Contact forces on a line: energy bounds for AAAABC with masses 2 : 6 : 1

Particles on a continuous line, at zero total momentum, have H = Σpᵢ²/2mᵢ − Σgᵢⱼ δ(xᵢ − xⱼ), with ħ = 1, masses m_A = 2, m_B = 6 and m_C = 1, and couplings g_AA = 1, g_AB = 3, g_AC = 2 and g_BC = 4. Like particles are bosons. Bound the bottom E of the spectrum of AAAABC, and test its stability.

Bounds given as decimals are rounded outwards (lower ones down, upper ones up), and decimal values of ε down. Percentages come from the printed numbers.

Pairs. If the kinetic energy is shared out as Σaᵢⱼpᵢⱼ², with pᵢⱼ conjugate to xᵢ − xⱼ, each attractive pair contributes at least −g²/4a. With μ the reduced mass, the naive a = 1/(10μ) drops the pairs' overall motion, and Hall and Post's a = (mᵢ + mⱼ)/(2μΣm) does not. Their optimized version also mixes spectators' momenta into each pᵢⱼ (particles are numbered alphabetically). Percentages are gaps to the best upper bound, relative to its size.
The attractive pairs AA, AB, AC and BC get a = (1/10, 1/15, 3/20, 7/60) and E ≥ 6 × (−5/2) + 4 × (−135/4) + 4 × (−20/3) − 240/7 = −4430/21 (165%), or a = (2/15, 8/45, 3/20, 49/180) and E ≥ 6 × (−15/8) + 4 × (−405/32) + 4 × (−20/3) − 720/49 ≥ −103.24 (30%). With p₁₂ = (p₁ − p₂)/2, p₁₅ = (p₁ − p₅)/2 − (3/10)(p₂ + p₃ + p₄) − (7/25)p₆, p₁₆ = (p₁ − p₆)/2 + (3/46)(p₂ + p₃ + p₄) + (7/92)p₅ and p₅₆ = (p₅ − p₆)/2 + (21/64)(p₁ + p₂ + p₃ + p₄), the shares can be a = (0.086048, 0.20301, 0.17997, 0.30511), rounded down, and E ≥ −97.11 (22%).

Orderings. Cut space into the orderings of the particles, and split each contact's g into shares y and y′ for the two orderings that meet there. In one ordering, give the particles numbers u that step up by y from left to right. Completing the squares |∂ᵢΨ + 2mᵢuᵢΨ|², with Σmu shifted to 0, absorbs those shares and leaves the energy ε = −2[Σmu² − (Σmu)²/Σm], so E ≥ min ε. One choice is y = g/2. Another is Barta's, 2mᵢuᵢ = −∂ᵢ ln ψ for ψ = exp(−Σκᵢⱼ|xᵢ − xⱼ|) with κ = μg, and then ε is ψ's local energy. Mirror images are counted together.
Here κ = 1 (AA), 9/2 (AB), 4/3 (AC) and 24/7 (BC).
ordering | ε for y = g/2 | 2mu from ψ | its ε
AAAABC | −898/15 | −53/6, −41/6, −29/6, −17/6, 102/7, 184/21 | −2663/28
AAAACB | −1522/15 | −53/6, −41/6, −29/6, −17/6, 40/21, 150/7 | −2215/28
AAABAC | −988/15 | −53/6, −41/6, −29/6, 39/7, 37/6, 184/21 | −175/2
AAABCA | −1378/15 | −53/6, −41/6, −29/6, 39/7, 128/21, 53/6 | −3263/42
AAACAB | −1492/15 | −53/6, −41/6, −29/6, −16/21, −1/6, 150/7 | −907/12
AAACBA | −338/3 | −53/6, −41/6, −29/6, −16/21, 87/7, 53/6 | −2927/42
AABAAC | −334/5 | −53/6, −41/6, −24/7, 25/6, 37/6, 184/21 | −2363/28
AABACA | −1372/15 | −53/6, −41/6, −24/7, 25/6, 128/21, 53/6 | −895/12
AABCAA | −1642/15 | −53/6, −41/6, −24/7, 24/7, 41/6, 53/6 | −69.22
AACAAB | −454/5 | −53/6, −41/6, −24/7, −13/6, −1/6, 150/7 | −76.51
AACABA | −308/3 | −53/6, −41/6, −24/7, −13/6, 87/7, 53/6 | −1271/18
ABAAAC | −188/3 | −53/6, −87/7, 13/6, 25/6, 37/6, 184/21 | −1201/14
ABAACA | −86 | −53/6, −87/7, 13/6, 25/6, 128/21, 53/6 | −3191/42
ACAAAB | −1132/15 | −53/6, −128/21, −25/6, −13/6, −1/6, 150/7 | −6877/84
BAAAAC | −802/15 | −150/7, 1/6, 13/6, 25/6, 37/6, 184/21 | −2567/28
Halving is limited by AAACBA, where u = (0, 1/2, 1, 2, 4, 11/2) and E ≥ −2[163 − 40²/15] = −338/3 (42%). Barta's choice is limited by AAAABC, and gives E ≥ −2663/28 (20%).

Best shares. Maximizing min ε, with y + y′ ≥ g at each contact, is a convex problem, whose solution is rounded here. The last column compares its multipliers with the orderings' probabilities in the best one-term trial state, each rounded so that they add up to 1.
ordering | y | ε | probability
AAAABC | 0.5, 0.5, 0.5, 1.752, 2.695 | −79.69 | 0.075 / 0.067
AAAACB | 0.5, 0.5, 0.5, 1.231, 1.305 | −79.66 | 0.026 / 0.026
AAABAC | 0.5, 0.5, 1.584, 1.248, 2.281 | −79.66 | 0.111 / 0.103
AAABCA | 0.5, 0.5, 1.655, 2.328, −0.281 | −79.69 | 0.089 / 0.090
AAACAB | 0.5, 0.5, 0.681, 0.769, 1.629 | −79.69 | 0.027 / 0.027
AAACBA | 0.5, 0.5, 0.71, 1.672, 1.371 | −79.70 | 0.060 / 0.061
AABAAC | 0.5, 1.429, 1.416, 0.5, 2.344 | −79.70 | 0.116 / 0.114
AABACA | 0.5, 1.479, 1.345, 1.786, −0.344 | −79.66 | 0.093 / 0.099
AABCAA | 0.5, 1.523, 2, 0.214, 0.5 | −79.70 | 0.084 / 0.093
AACAAB | 0.5, 0.142, 1.319, 0.5, 1.654 | −79.66 | 0.029 / 0.030
AACABA | 0.5, 0.165, 1.29, 1.477, 1.346 | −79.69 | 0.063 / 0.068
ABAAAC | 1.281, 1.571, 0.5, 0.5, 2.374 | −79.70 | 0.087 / 0.083
ABAACA | 1.317, 1.521, 0.5, 1.835, −0.374 | −79.68 | 0.070 / 0.072
ACAAAB | −0.388, 1.858, 0.5, 0.5, 1.683 | −79.67 | 0.031 / 0.031
BAAAAC | 1.719, 0.5, 0.5, 0.5, 2.388 | −79.67 | 0.039 / 0.036
So E ≥ −79.70, and with six decimals in y, E ≥ −79.68 (0.21%, 0.1 s).

Upper bounds. The state exp(−Σ c × gap between neighbours) is continuous if each rate c depends only on the two groups that the gap separates, and an ordering then has weight Π1/c, as does its mirror image.
Barta's ψ has c = 53/6 (A|AAABC), 150/7 (B|AAAAC), 184/21 (C|AAAAB), 47/3 (AA|AABC), 893/42 (AB|AAAC), 209/14 (AC|AAAB), 70/3 (BC|AAAA), 41/2 (AAA|ABC) and 401/21 (AAB|AAC), and the weighted mean of its unrounded ε gives E ≤ −79.21. Rates (9.2, 21, 8, 16, 22, 15, 23, 21, 19) give −79.31, and a sum of six such terms gives −79.51 (7.3 s).

Result. The same method bounds the fragments, whose energies are the break-up thresholds. For the whole cluster, −79.68 ≤ E ≤ −79.51. The thresholds obey E(AAABC) ≥ −54.62, E(AAAAB) ≥ −46.28, E(AABC) + E(AA) ≥ −34.95 and E(AAAB) + E(AC) ≥ −30.73, and the rest are no lower than the last, so AAAABC is stable by at least 24.